Six strictly correlated electrons in a dome-shaped dot

In the continuous plane, six electrons have a density ρ ∝ √(1 − r²/4) for r < 2. Pairs at distance d repel with w = 1/d. V is the least mean repulsion of any plan, a joint distribution of the 6 positions with density ρ.

Bounds on V are rounded outwards (lower ones down, upper ones up), and percentages come from the printed numbers unless stated otherwise.

A first bound uses only ∫r²ρ = 6·1.6 = 9.6. As Σ_{i<j} d² = 6Σ|r_i|² − |Σr_i|², the mean d² of the 15 pairs is at most (2/5)·9.6 = 3.84, and since w is falling and convex in d², V is at least 15 times w at that d²: V ≥ 7.65.

Upper bounds. The mean number N(r) within r is 1, 2, … at r = 0.677, 0.973, 1.22, 1.44, 1.67. Cut ρ into 2400 thin annuli of equal weight, deal them into 400 equally likely configurations, optimize each one's angles and rotate it at random. Placing electrons at N(r) = t, 1 + t, 2 + t, … for 0 < t < 1 gives V ≤ 8.9560, the zigzag t, 2 − t, 2 + t, 4 − t, 4 + t, … gives 8.9094, and annealing the deal gives 8.8762 (5 s).

Lower bounds. Suppose w ≥ g = u(r) + u(r′) + Σ_{l≤L} K_l(r, r′) cos lθ at all radii and mutual angles θ, where each kernel K_l is positive semidefinite. Summed over all pairs and self-pairs, its term is a sum of squared multipole moments, which average at least those of ρ (zero for l > 0). So V ≥ 5∫ρu + ½∬ρρK₀ − ½Σ∫ρK_l(r, r). A semidefinite program finds g in 18 radial splines, and interval arithmetic checks it everywhere, lowering it slightly where needed. Gaps to the best plan are relative to its repulsion:
L | unknowns | V ≥ | gap | time | g at r = r′ = 1.2
0 | 171 | 6.8229 | 23% | 4 s | 0.417
1 | 342 | 8.4015 | 5.3% | 5 s | 0.582 + 0.220 cos θ
2 | 513 | 8.7947 | 0.92% | 5 s | 0.670 + 0.339 cos θ + 0.086 cos 2θ
3 | 684 | 8.8703 | 0.066% | 6 s | 0.717 + 0.408 cos θ + 0.135 cos 2θ + 0.031 cos 3θ
4 | 855 | 8.8704 | 0.065% | 8 s | 0.718 + 0.410 cos θ + 0.137 cos 2θ + 0.031 cos 3θ
Terms of g under 0.0005 in size are left out.

So 8.8704 ≤ V ≤ 8.8762. What follows is uncertified. In the best plan, multipole fluctuations account for 7% of the unrounded gap (l = 0), 18% (l = 1), 8% (l = 2) and 4% (l = 3). The rest is any other l, w − g on the plan's pairs, and discretization.

The bound's derivative approximates the Kantorovich potential v = δV/δρ; a trap −v would balance the repulsion. The last three columns are averages over the best plan, for an electron at r and for the count within r:
r | N(r) | ρ | v − v(1.9) | r² × outward force | distance to nearest neighbour | count's variance
0.3 | 0.20 | 0.71 | 1.87 | 0.03 | 1.3 | 0.16
0.52 | 0.60 | 0.69 | 1.74 | 0.23 | 1.2 | 0.24
0.72 | 1.13 | 0.67 | 1.54 | 0.61 | 1.2 | 0.11
0.88 | 1.66 | 0.64 | 1.35 | 1.00 | 1.3 | 0.73
1 | 2.10 | 0.62 | 1.19 | 1.37 | 1.2 | 0.92
1.2 | 2.93 | 0.57 | 0.905 | 2.05 | 1.3 | 0.26
1.3 | 3.37 | 0.54 | 0.763 | 2.37 | 1.3 | 0.23
1.4 | 3.81 | 0.51 | 0.623 | 2.69 | 1.3 | 0.73
1.5 | 4.26 | 0.47 | 0.487 | 3.02 | 1.3 | 0.98
1.6 | 4.70 | 0.43 | 0.356 | 3.27 | 1.4 | 0.61
1.8 | 5.50 | 0.31 | 0.113 | 3.68 | 1.5 | 0.25
1.9 | 5.82 | 0.22 | 0 | 3.84 | 1.5 | 0.15

How closely the rounded series for g follow w at r = r′ = 1.2:
θ | w | L = 1 | L = 2 | L = 4
15° | 3.192 | 0.795 | 1.072 | 1.255
30° | 1.610 | 0.773 | 1.007 | 1.142
45° | 1.089 | 0.738 | 0.910 | 0.986
60° | 0.833 | 0.692 | 0.797 | 0.824
75° | 0.684 | 0.639 | 0.683 | 0.684
90° | 0.589 | 0.582 | 0.584 | 0.581
105° | 0.525 | 0.525 | 0.508 | 0.515
120° | 0.481 | 0.472 | 0.458 | 0.476
150° | 0.431 | 0.391 | 0.419 | 0.431
180° | 0.417 | 0.362 | 0.417 | 0.414

Each program's dual is a relaxed pair distribution. In any plan 6 + 2⟨Σ_{i<j} cos lθ⟩ is a mean square, but these distributions need to keep it nonnegative only for l ≤ L:
l | L = 1 | L = 2 | L = 4 | plan
1 | 0.2 | 0.3 | 0.4 | 0.4
2 | −20 | 0.4 | 0.7 | 0.5
3 | 20 | −15 | 0.5 | 0.5
4 | 22 | 25 | 1.5 | 1.0
5 | −10 | 7 | 15 | 14
6 | −0.7 | 13 | 12 | 13

Some of the plan's configurations, as radii and angles from the outermost, with their repulsion before rounding:
1.5 at 0°, 1.5 at 76°, 1.2 at 288°, 1.2 at 148°, 1.2 at 218°, 0.21 at 38°: repulsion 9.11
1.8 at 0°, 1.4 at 76°, 1.3 at 286°, 1.1 at 216°, 1.1 at 145°, 0.37 at 4°: repulsion 8.96
1.8 at 0°, 1.6 at 90°, 1.3 at 224°, 0.99 at 292°, 0.93 at 157°, 0.48 at 36°: repulsion 8.84
2.0 at 0°, 1.5 at 99°, 1.5 at 227°, 0.94 at 294°, 0.77 at 165°, 0.56 at 37°: repulsion 8.76
1.8 at 0°, 1.7 at 128°, 1.5 at 242°, 0.85 at 62°, 0.70 at 309°, 0.64 at 179°: repulsion 8.71